Three-index conditions on a few orbitals: doublet MgBe⁻ at 3.9 Å, (5e, 8o)

The bond is stretched from 2.69 to 3.9 Å. H is the Coulomb Hamiltonian of 5 electrons in the 8 natural orbitals of a ²B₁ CASSCF/def2-SVP solution, with 6 inner orbitals (4 a₁, 1 b₁, 1 b₂) kept full. This finite model is defined by its integrals in double precision, and its lower bounds say nothing about the continuum.

Orbitals (C2v labels; main atomic weights):
1 (a₁): σ; Mg 3s 86%, Be 2s 13%
2 (a₁): σ*; Be 2s 85%, Mg 3s 12%
3 (b₁): π; Mg 3p 55%, Be 2p 39%
4 (a₁): σ; Be 2p 50%, Mg 3p 48%
5 (b₂): π; Be 2p 85%, Mg 3p 15%
6 (b₂): π*; Mg 3p 83%, Be 2p 16%
7 (b₁): π*; Be 2p 60%, Mg 3p 39%
8 (a₁): σ*; Be 2p 48%, Mg 3p 46%

The determinant Φ with occupations |22100000⟩ and unpaired spins up lies at −214.0552 hartree. E is H's lowest doublet eigenvalue, in millihartree (mEh) from there, and −E will be called the correlation energy. On which orbitals must T1 and T2′ be imposed to mend the DQG lower bound?

Energy bounds are rounded outwards (lower ones down, upper ones up). The gaps and percentages that follow come from the printed numbers.

⟨H⟩ is linear in the one- and two-electron density matrices (the moments), so its minimum under conditions that every state obeys is a lower bound, here certified in interval arithmetic. The minimizing moments are called the optimum. With annihilators a, occupations n = a†a and their total N, ⟨B†B⟩ ≥ 0 for any linear combination B of monomials aa (D), a†a† (Q) or a†a (G). For aaa (T1) or a†aa (T2), the three-electron terms cancel in ⟨B†B + BB†⟩ ≥ 0. T2′ is ⟨B†B + CC†⟩ ≥ 0, where C is of type a†aa and B adds single annihilators to it. With S_z = S = 1/2, the sum rules are ⟨X(N↑ − 3)⟩ = ⟨X(N↓ − 2)⟩ = ⟨XS₊⟩ = 0 for X = 1 or a†a.

Full CI (252 ²B₁ functions) gives a state Ψ with the leading weights |22100000⟩ 0.839, |20102000⟩ 0.020, |20120000⟩ 0.015, |21010010⟩ 0.014, |02100200⟩ 0.012, |11110001⟩ 0.011 and occupations 1.881, 1.811, 0.992, 0.091, 0.069, 0.058, 0.055, 0.043. Another doublet lies only about 11 mEh higher, so an optimum may resemble a mixture of states more than Ψ. Ψ proves E ≤ −63.06 and is numerically exact, so a lower bound's gap to that is its own slack. DQG gives E ≥ −79.63 in 0.5 s, a gap of 16.57 mEh, or 26% of the correlation energy.

Restricted to k orbitals, T1 and T2′ are matrices with one row for each operator, or C(2k,3) + 2k C(2k,2) + 2k rows. The DQG optimum, with (uncertified) occupations 1.825, 1.759, 0.784, 0.258, 0.110, 0.080, 0.117, 0.066, violates them by over 10⁻⁵ on 6 of the 28 pairs, 36 of the 56 triples and 64 of the 70 quadruples of orbitals. An eigenvalue is the least value of a condition's mean square over B with coefficients of norm 1. Each line below adds the conditions on one of the most violated sets to DQG, or on all sets of a size at once, as separate matrices.
orbitals | rows | lowest eigenvalue | E ≥ | DQG gap closed
{3,7} | 32 | −0.019 | −79.50 | 0.8%
{1,2} | 32 | −0.012 | −79.57 | 0.4%
{3,4,7} | 116 | −0.020 | −79.47 | 1.0%
{1,2,4} | 116 | −0.020 | −79.44 | 1.1%
{2,3,7} | 116 | −0.020 | −79.49 | 0.8%
{1,2,3,7} | 288 | −0.027 | −78.86 | 4.6%
{1,2,4,8} | 288 | −0.024 | −78.09 | 9.3%
{2,3,4,7} | 288 | −0.022 | −79.21 | 2.5%
{2,3,7,8} | 288 | −0.022 | −79.34 | 1.8%
all pairs | 896 | – | −79.42 | 1.3%
all triples | 6496 | – | −79.14 | 3.0%

Now grow the best of those quadruples, 1 [σ], 2 [σ*], 4 [σ] and 8 [σ*], by adding each time the orbital that exposes the lowest eigenvalue. The DQG optimum violates T1 on the set. Take B₁ = a₈↑a₄↑a₂↑, B₂ = a₈↑a₄↑a₁↑ and B₃ = a₈↑a₂↑a₁↑ (braces are anticommutators).
rounded mean of | Ψ | DQG
{B₁†, B₁} = n₂↑n₄↑n₈↑ + (1−n₂↑)(1−n₄↑)(1−n₈↑) = 1 − n₂↑ − n₄↑ − n₈↑ + n₂↑n₄↑ + n₂↑n₈↑ + n₄↑n₈↑ | 0.05229 | 0.01558
{B₂†, B₂} = n₁↑n₄↑n₈↑ + (1−n₁↑)(1−n₄↑)(1−n₈↑) | 0.03161 | 0.01505
{B₃†, B₃} = n₁↑n₂↑n₈↑ + (1−n₁↑)(1−n₂↑)(1−n₈↑) | 0.00673 | 0.00903
{B₁†, B₂} = [n₄↑n₈↑ − (1−n₄↑)(1−n₈↑)]a†₂↑a₁↑ = −(1 − n₄↑ − n₈↑)a†₂↑a₁↑ | −0.00083 | −0.01276
{B₁†, B₃} = −[n₂↑n₈↑ − (1−n₂↑)(1−n₈↑)]a†₄↑a₁↑ = (1 − n₂↑ − n₈↑)a†₄↑a₁↑ | −0.00240 | 0.00781
{B₂†, B₃} = [n₁↑n₈↑ − (1−n₁↑)(1−n₈↑)]a†₄↑a₂↑ = −(1 − n₁↑ − n₈↑)a†₄↑a₂↑ | −0.00013 | −0.00057
For B = 3B₁ + 2B₂ − 2B₃, the last column gives ⟨B†B + BB†⟩ = 9×0.01558 + 4×0.01505 + 4×0.00903 − 12×0.01276 − 12×0.00781 + 8×0.00057 = −0.00574, against 0.64385 in Ψ.
The DQG optimum violates T2′ on the set. For B = a†₁↓a₂↑a₁↑, {B†, B} = n₁↑(1−n₁↓)n₂↑ + (1−n₁↑)n₁↓(1−n₂↑) = n₁↓ − n₁↑n₁↓ + n₁↑n₂↑ − n₁↓n₂↑ has the mean 0.007 in Ψ, but −0.007 in that optimum. With 288 rows on {1,2,4,8} (0.6 s), E ≥ −78.09: 9.3% of the DQG gap is closed.

Adding orbital 3, 5, 6 or 7 would expose an eigenvalue of −0.0095, −0.0054, −0.0056 or −0.0062, so 3 [π] is next. The previous optimum violates T2′ on the enlarged set. Take B₁ = a†₄↓a₂↑a₁↑, B₂ = a†₃↓a₈↑a₃↑, B₃ = a†₂↓a₈↑a₂↑ and B₄ = a†₄↓a₈↑a₄↑, with {B₁†, B₂} = 0.
rounded mean of | Ψ | optimum
{B₁†, B₁} = n₁↑n₂↑(1−n₄↓) + (1−n₁↑)(1−n₂↑)n₄↓ = n₄↓ + n₁↑n₂↑ − n₁↑n₄↓ − n₂↑n₄↓ | 0.84874 | 0.84963
{B₂†, B₂} = n₃↑(1−n₃↓)n₈↑ + (1−n₃↑)n₃↓(1−n₈↑) | 0.02039 | 0.01656
{B₃†, B₃} = n₂↑(1−n₂↓)n₈↑ + (1−n₂↑)n₂↓(1−n₈↑) | 0.01998 | 0.01325
{B₄†, B₄} = n₄↑(1−n₄↓)n₈↑ + (1−n₄↑)n₄↓(1−n₈↑) | 0.01012 | 0.00714
{B₁†, B₃} = −[n₂↑ + (1−n₂↑)]a†₁↑a†₂↓a₈↑a₄↓ = −a†₁↑a†₂↓a₈↑a₄↓ | 0.03622 | 0.03784
{B₁†, B₄} = [(1−n₄↓) + n₄↓]a†₁↑a†₂↑a₈↑a₄↑ = a†₁↑a†₂↑a₈↑a₄↑ | 0.02071 | 0.02651
{B₂†, B₃} = [n₈↑ + (1−n₈↑)]a†₂↓a†₃↑a₃↓a₂↑ = a†₂↓a†₃↑a₃↓a₂↑ | −0.00135 | 0.00007
{B₂†, B₄} = [n₈↑ + (1−n₈↑)]a†₃↑a†₄↓a₄↑a₃↓ = a†₃↑a†₄↓a₄↑a₃↓ | −0.00107 | −0.00995
{B₃†, B₄} = [n₈↑ + (1−n₈↑)]a†₂↑a†₄↓a₄↑a₂↓ = a†₂↑a†₄↓a₄↑a₂↓ | −0.00535 | −0.00264
For B = B₁ − 9B₂ − 5B₃ − 16B₄, the last column gives ⟨B†B + BB†⟩ = 0.84963 + 81×0.01656 + 25×0.01325 + 256×0.00714 − 10×0.03784 − 32×0.02651 + 90×0.00007 − 288×0.00995 − 160×0.00264 = −0.15834, against 3.27997 in Ψ. With 580 rows on {1,2,3,4,8} (0.9 s), E ≥ −77.52: 13% of the DQG gap is closed.

Adding orbital 5, 6 or 7 would expose an eigenvalue of −0.012, −0.0068 or −0.040, so 7 [π*] is next. The previous optimum violates T1 on the enlarged set. Take B₁ = a₄↑a₃↑a₁↓, B₂ = a₈↑a₇↑a₁↓, B₃ = a₇↑a₄↑a₂↓ and B₄ = a₈↑a₃↑a₁↓, with {B₃†, B₄} = 0.
rounded mean of | Ψ | optimum
{B₁†, B₁} = n₁↓n₃↑n₄↑ + (1−n₁↓)(1−n₃↑)(1−n₄↑) = 1 − n₁↓ − n₃↑ − n₄↑ + n₁↓n₃↑ + n₁↓n₄↑ + n₃↑n₄↑ | 0.02585 | 0.05760
{B₂†, B₂} = n₁↓n₇↑n₈↑ + (1−n₁↓)(1−n₇↑)(1−n₈↑) | 0.04284 | 0.05093
{B₃†, B₃} = n₂↓n₄↑n₇↑ + (1−n₂↓)(1−n₄↑)(1−n₇↑) | 0.05164 | 0.04259
{B₄†, B₄} = n₁↓n₃↑n₈↑ + (1−n₁↓)(1−n₃↑)(1−n₈↑) | 0.01259 | 0.03891
{B₁†, B₂} = [n₁↓ + (1−n₁↓)]a†₃↑a†₄↑a₈↑a₇↑ = a†₃↑a†₄↑a₈↑a₇↑ | −0.00076 | −0.02805
{B₁†, B₃} = −[n₄↑ + (1−n₄↑)]a†₁↓a†₃↑a₇↑a₂↓ = −a†₁↓a†₃↑a₇↑a₂↓ | −0.00228 | −0.02930
{B₁†, B₄} = [n₁↓n₃↑ − (1−n₁↓)(1−n₃↑)]a†₄↑a₈↑ = −(1 − n₁↓ − n₃↑)a†₄↑a₈↑ | 0.01168 | 0.01334
{B₂†, B₃} = −[n₇↑ + (1−n₇↑)]a†₁↓a†₈↑a₄↑a₂↓ = −a†₁↓a†₈↑a₄↑a₂↓ | −0.00611 | −0.00661
{B₂†, B₄} = [n₁↓n₈↑ − (1−n₁↓)(1−n₈↑)]a†₇↑a₃↑ = −(1 − n₁↓ − n₈↑)a†₇↑a₃↑ | 0.00046 | 0.01659
For B = 6B₁ + 5B₂ + 5B₃ − 4B₄, the last column gives ⟨B†B + BB†⟩ = 36×0.05760 + 25×0.05093 + 25×0.04259 + 16×0.03891 − 60×0.02805 − 60×0.02930 − 48×0.01334 − 50×0.00661 − 40×0.01659 = −0.04126, against 2.42710 in Ψ.
The previous optimum violates T2′ on the enlarged set. For B = a†₇↓a₇↑a₃↑, {B†, B} = n₃↑n₇↑(1−n₇↓) + (1−n₃↑)(1−n₇↑)n₇↓ = n₇↓ + n₃↑n₇↑ − n₃↑n₇↓ − n₇↑n₇↓ has the mean 0.011 in Ψ, but −0.006 in that optimum. With 1,024 rows on {1,2,3,4,7,8} (2.1 s), E ≥ −72.43: 43% of the DQG gap is closed.

Adding orbital 5 or 6 would expose an eigenvalue of −0.014 or −0.0092, so 5 [π] is next. The previous optimum violates T2′ on the enlarged set. Take B₁ = a†₇↓a₅↑a₃↑, B₂ = a†₄↓a₅↑a₄↑ and B₃ = a†₇↓a₇↑a₅↑.
rounded mean of | Ψ | optimum
{B₁†, B₁} = n₃↑n₅↑(1−n₇↓) + (1−n₃↑)(1−n₅↑)n₇↓ = n₇↓ + n₃↑n₅↑ − n₃↑n₇↓ − n₅↑n₇↓ | 0.03505 | 0.03382
{B₂†, B₂} = n₄↑(1−n₄↓)n₅↑ + (1−n₄↑)n₄↓(1−n₅↑) | 0.02037 | 0.02505
{B₃†, B₃} = n₅↑n₇↑(1−n₇↓) + (1−n₅↑)(1−n₇↑)n₇↓ | 0.00174 | 0.00161
{B₁†, B₂} = −[n₅↑ + (1−n₅↑)]a†₃↑a†₄↓a₇↓a₄↑ = −a†₃↑a†₄↓a₇↓a₄↑ | 0.00023 | 0.00069
{B₁†, B₃} = −[n₅↑(1−n₇↓) − (1−n₅↑)n₇↓]a†₃↑a₇↑ = −(n₅↑ − n₇↓)a†₃↑a₇↑ | 0.00129 | 0.00760
{B₂†, B₃} = −[n₅↑ + (1−n₅↑)]a†₄↑a†₇↓a₇↑a₄↓ = −a†₄↑a†₇↓a₇↑a₄↓ | 0.00110 | 0.00314
For B = B₁ + B₂ − 6B₃, the last column gives ⟨B†B + BB†⟩ = 0.03382 + 0.02505 + 36×0.00161 + 2×0.00069 − 12×0.00760 − 12×0.00314 = −0.01067, against 0.08984 in Ψ. With 1,652 rows on {1,2,3,4,5,7,8} (2.9 s), E ≥ −71.42: 50% of the DQG gap is closed.

Orbital 6 [π*] comes last. With 2,496 rows on {1,2,3,4,5,6,7,8} (6.3 s), E ≥ −65.33: 86% of the DQG gap is closed, and 2.27 mEh (3.6% of the correlation energy) is left.

So 6 of the 8 orbitals, with 41% of the rows, bring 50% of what all 8 gain.